Binary alloy on the hcp lattice, with V₁, V₁′, V₂, V₃ and V₄

The infinite hcp lattice consists of the integer points (x, y, z) with x − y ≡ 0 mod 3 for even z and x − y ≡ 1 mod 3 for odd z, with metric R² = x² + xy + y² + 2z². Each site has an occupation n = 0 or 1, and H = Σ V nᵢnⱼ, counting each pair once, with couplings labelled by symmetry class. A solute atom has n = 1, and a host atom n = 0.

class | R² | example | pairs per site
1 | 3 | (0,0,0) to (1,1,0), Δz = 0 | 3
1′ | 3 | (0,0,0) to (1,0,1), Δz = ±1 | 3
2 | 6 | (0,0,0) to (0,2,1) | 3
3 | 8 | (0,0,0) to (0,0,2) | 1
4 | 9 | (0,0,0) to (2,1,1), Δz = ±1 | 6

Bound the least energy per site E₀ at each concentration θ from 0 to 1/3, for (V₁, V₁′, V₂, V₃, V₄) = (5, 5, 1, 1, 1).

With spatial averages θ = ⟨n⟩ and P = ⟨nᵢnⱼ⟩, the energy per site is E = 3V₁P₁ + 3V₁′P₁′ + 3V₂P₂ + V₃P₃ + 6V₄P₄. An inequality that holds in every state of a small cluster can be averaged over all the cluster's symmetry images. That makes it a linear constraint on these moments in any configuration, periodic or not. Below, a, b, c, … are the values on a cluster's sites, in order, and brackets give the classes of their pairs. Coexisting domains of two structures attain the chord between their points (θ, E). Kanamori's method proves a chord to be E₀ by writing E minus the chord as a sum of nonnegative terms.

For (5, 5, 1, 1, 1), E = 15P₁ + 15P₁′ + 3P₂ + P₃ + 6P₄. A search of periodic cells suggests these structures, with moments (θ, P₁, P₁′, P₂, P₃, P₄):
I: the pure host; (0, 0, 0, 0, 0, 0); E = 0
II: solute atoms only where 2x − z ≡ 0 mod 6 (6-site cell, space group R32); (1/6, 0, 0, 0, 0, 0); E = 0
III: solute atoms only at (0,0,0), (0,2,1), with periods (0,0,2), (2,2,0), (−2,4,0) (8-site cell, D0₁₉ order); (1/4, 0, 0, 1/4, 1/4, 0); E = 1
IV: solute atoms only where y + z ≡ 0 mod 3 (6-site cell, space group C2/c); (1/3, 0, 1/9, 1/9, 0, 1/9); E = 8/3

Chord I–II is exact, as E = 15P₁ + 15P₁′ + 3P₂ + P₃ + 6P₄ ≥ 0.
On the 6-site cluster a (0,0,0), b (1,1,0), c (−1,2,0), d (1,0,1), e (2,1,1), f (0,2,1) [ab, ac, bc, de, df, ef in class 1; ad, bd, be, bf, cf in 1′; af, cd in 2; ae, ce in 4], the integer N = a+b+c+d+e+f has ⟨N⟩ = 6θ and ⟨N²⟩ = 6θ + 12P₁ + 10P₁′ + 4P₂ + 4P₄, so (N−1)(N−2) ≥ 0 gives L₁ = 1 − 6θ + 6P₁ + 5P₁′ + 2P₂ + 2P₄ ≥ 0.
On the 8-site cluster a (0,0,0), b (1,1,0), c (−1,2,0), d (0,−1,1), e (1,0,1), f (−1,1,1), g (0,2,1), k (0,0,2), add these lines, whose means follow the arrows:
  −(a + b + c + d + e + f) → −6θ
  ab + ac + bc + de + df + ef + eg + fg → 8P₁
  ad + ae + af + be + bg + cf + cg + dk → 8P₁′
  bf + ce − gk → P₂
  ak → P₃
  bd + cd → 2P₄
Over 2⁸ states the least sum is −1, so L₂ = 1 − 6θ + 8P₁ + 8P₁′ + P₂ + P₃ + 2P₄ ≥ 0.
Chord II–III is exact, as E − (12θ − 2) = L₁ + L₂ + P₁ + 2P₁′ + 2P₄ ≥ 0.
On the triangular bipyramid a (1,0,−1), b (2,−1,0), c (0,0,0), d (1,1,0), e (1,0,1) [bc, bd, cd in 1; ab, ac, ad, be, ce, de in 1′; ae in 3], N = a+b+c+d+e has ⟨N⟩ = 5θ and ⟨N²⟩ = 5θ + 6P₁ + 12P₁′ + 2P₃, so (N−1)(N−2) ≥ 0 gives L₃ = 1 − 5θ + 3P₁ + 6P₁′ + P₃ ≥ 0.
On a (0,0,0), b (1,1,0), c (−1,2,0), d (0,−1,1), e (1,0,1) [ab, ac, bc, de in 1; ad, ae, be in 1′; ce in 2; bd, cd in 4], N = a+b+c+d+e has ⟨N⟩ = 5θ and ⟨N²⟩ = 5θ + 8P₁ + 6P₁′ + 2P₂ + 4P₄, so (N−1)(N−2) ≥ 0 gives L₄ = 1 − 5θ + 4P₁ + 3P₁′ + P₂ + 2P₄ ≥ 0.
Chord III–IV is exact, as E − (20θ − 4) = L₃ + 3L₄ ≥ 0.

The formation energies E − 40θ are −20/3 (II), −9 (III) and −32/3 (IV). A linear program at fixed θ also bounds E₀, starting from the range that the one-site moment leaves each term alone (Fréchet's inequalities). The table gives its bound at the θ of II, III and IV as larger clusters are admitted, and the worst gap there, relative to the 16/9 by which IV beats a random arrangement with the same θ, which has E = 40/9.

θ | 1/6 | 1/4 | 1/3 | gap
each term alone (Fréchet) | 0 | 0 | 0 | 150%
plus L on ≤ 5 sites | 0 | 1 | 8/3 | 0
plus L on ≤ 6 sites | 0 | 1 | 8/3 | 0
plus L on ≤ 8 sites | 0 | 1 | 8/3 | 0

The searches whose results were kept took 0.07 s, with candidate clusters and inequalities already listed.